A random-field ferromagnet on the Shastry–Sutherland lattice, repeating every 24 sites

The infinite Shastry–Sutherland lattice has sites (1,−2), (−2,−1), (2,1), (−1,2), repeated with periods (6,0) and (0,6), with metric R² = x² + y². Spins σ = ±1 have H = −Σ J σσ′ − Σ η σ, with bonds on the pairs at R² = 8 and those at 10. The couplings have periods (18,0) and (0,12). A cell's sites are a (1,−2), b (7,−2), c (13,−2), d (−2,−1), e (4,−1), f (10,−1), g (2,1), h (8,1), i (14,1), j (−1,2), k (5,2), l (11,2), m (1,4), n (7,4), o (13,4), p (−2,5), q (4,5), r (10,5), s (2,7), t (8,7), u (14,7), v (−1,8), w (5,8), x (11,8). Two letters name a bond, which may cross into the next cell. Unless listed, J = 1 and η = 0.

Sample 1: η = −1 on p, w; η = 1 on m, n; η = −2 on c, r, x; η = 2 on b, o; η = −3 on s, t, v; η = 3 on f; η = −4 on g, u; η = 4 on d, h, q; η = −5 on k.
Sample 2: η = −1 on i, o, s, w; η = −2 on d, e, h, m; η = −3 on j; η = 3 on k; η = −4 on n, u; η = 4 on c, g, x; η = −5 on p, v; η = 5 on b, q, r, t.
Sample 3: η = −1 on j; η = 1 on e; η = −2 on s; η = 2 on m; η = 3 on f; η = −4 on r; η = −5 on u; η = 5 on k.
Sample 4: η = −1 on i, l, u, v; η = 1 on c, s; η = 2 on b, g, m; η = −3 on f, n, r; η = 3 on x; η = −4 on a, h, j, p; η = −5 on k; η = 5 on q.

Bound each sample's ground-state energy per cell, E₀, over all configurations of the infinite lattice.

Per cell, E = −S + 2W, where S is the sum of the strengths |J| and |η|, and W is that sum over the broken (positive) terms. A path of bonds between opposite fields, written [a…b], must break a bond or an end's field. If such paths are weighted so that those through each term add to at most its strength, their total weight is at most W. Those tried here repeat no letter and have at most 6 terms.

Sample 1 has S = 111. Its shortest candidates have 3 terms ([bt], [bw], [cd], [cf], [dv], [fx], [gm], [hk], [kn], [kq], [mp], [ms], [nr], [nt], [op], [or], [ou], [qs], [qw]), and the best weights give W ≥ 13. Breaking bt, cd, cf, dv, fx, hk, kq, qs, m, n, o, w in every cell (a single letter is a field) would pay for these, but gives [bws] no break. Allowing up to 4, 5 terms (101, 385 candidates) gives 20, 21.
The certificate puts weight 1 on [cd], [cf], [dv], [fx], [hk], [kn], [kq], [ms], [ou], [or], [qs], [qw], [bws], [bek], [djg], [dag], [gmq], [hnt], [hbt], [hlr], [flop]. So E₀ ≥ −111 + 2·21 = −69.
Setting σ = −1 on the whole cell breaks b, d, f, h, m, n, o, q, so W = 21 and E₀ = −69. The shortest paths proved 62% of W.

Sample 2 has S = 128. Its shortest candidates have 3 terms ([be], [bh], [bw], [cd], [ci], [cu], [eg], [ek], [gj], [gm], [hk], [kn], [mq], [nq], [nr], [nt], [or], [qs], [qw], [tw], [ux]), and the best weights give W ≥ 18. Breaking bh, cd, ci, cu, gj, gm, hk, kn, mq, nq, nr, nt, or, qs, ux, e, w in every cell would pay for these, but gives [bws] no break. Allowing up to 4, 5 terms (106, 427 candidates) gives 21, 23.
The certificate puts weight 1 on [bh], [be], [cu], [cd], [ek], [gm], [gj], [hk], [kn], [mq], [nt], [nr], [nq], [or], [qw], [ux], [cij], [dag], [qsv], [swt], [bfli], [geav], [rlou]. So E₀ ≥ −128 + 2·23 = −82.
Setting σ = −1 only on a, d, i, j, m, o, p, s, u, v breaks ae, ag, cd, ci, cu, gj, gm, il, lo, mq, or, qs, sw, ux, e, h, n, w, so W = 23 and E₀ = −82. The shortest paths proved 78% of W.

Sample 3 has S = 83. Its shortest candidates have 3 terms ([jm], [ms]), and the best weights give W ≥ 2. Breaking jm, ms in every cell would pay for these, but gives [egj] no break. Allowing up to 4, 5 terms (16, 66 candidates) gives 8, 11.
The certificate puts weight 1 on [fxr], [fcu], [jgk], [knr], [kqs], [mpu], [ewtr], [flou], [keas], [khlr], [msvu]. So E₀ ≥ −83 + 2·11 = −61.
Setting σ = +1 only on k breaks ek, gk, hk, kn, kq, e, f, m, so W = 11 and E₀ = −61. The shortest paths proved 18% of W.

Sample 4 has S = 110. Its shortest candidates have 3 terms ([ag], [as], [bf], [bh], [cf], [ci], [cu], [fx], [gj], [gk], [jm], [kq], [mp], [nq], [rx], [sv], [ux]), and the best weights give W ≥ 13. Breaking bf, bh, fx, jm, kq, mp, nq, rx, c, g, s, u in every cell would pay for these, but gives [asq] no break. Allowing up to 4, 5 terms (89, 368 candidates) gives 15, 16.
The certificate puts weight 1 on [ag], [bh], [bf], [cf], [fx], [gk], [jm], [kq], [mp], [nq], [rx], [sv], [ux], [asq], [jgmq], [kewq]. So E₀ ≥ −110 + 2·16 = −78.
Setting σ = +1 only on q breaks kq, mq, nq, qs, qw, b, c, g, m, s, x, so W = 16 and E₀ = −78. The shortest paths proved 81% of W.

All this took 0.2 s, with the cell's paths already listed.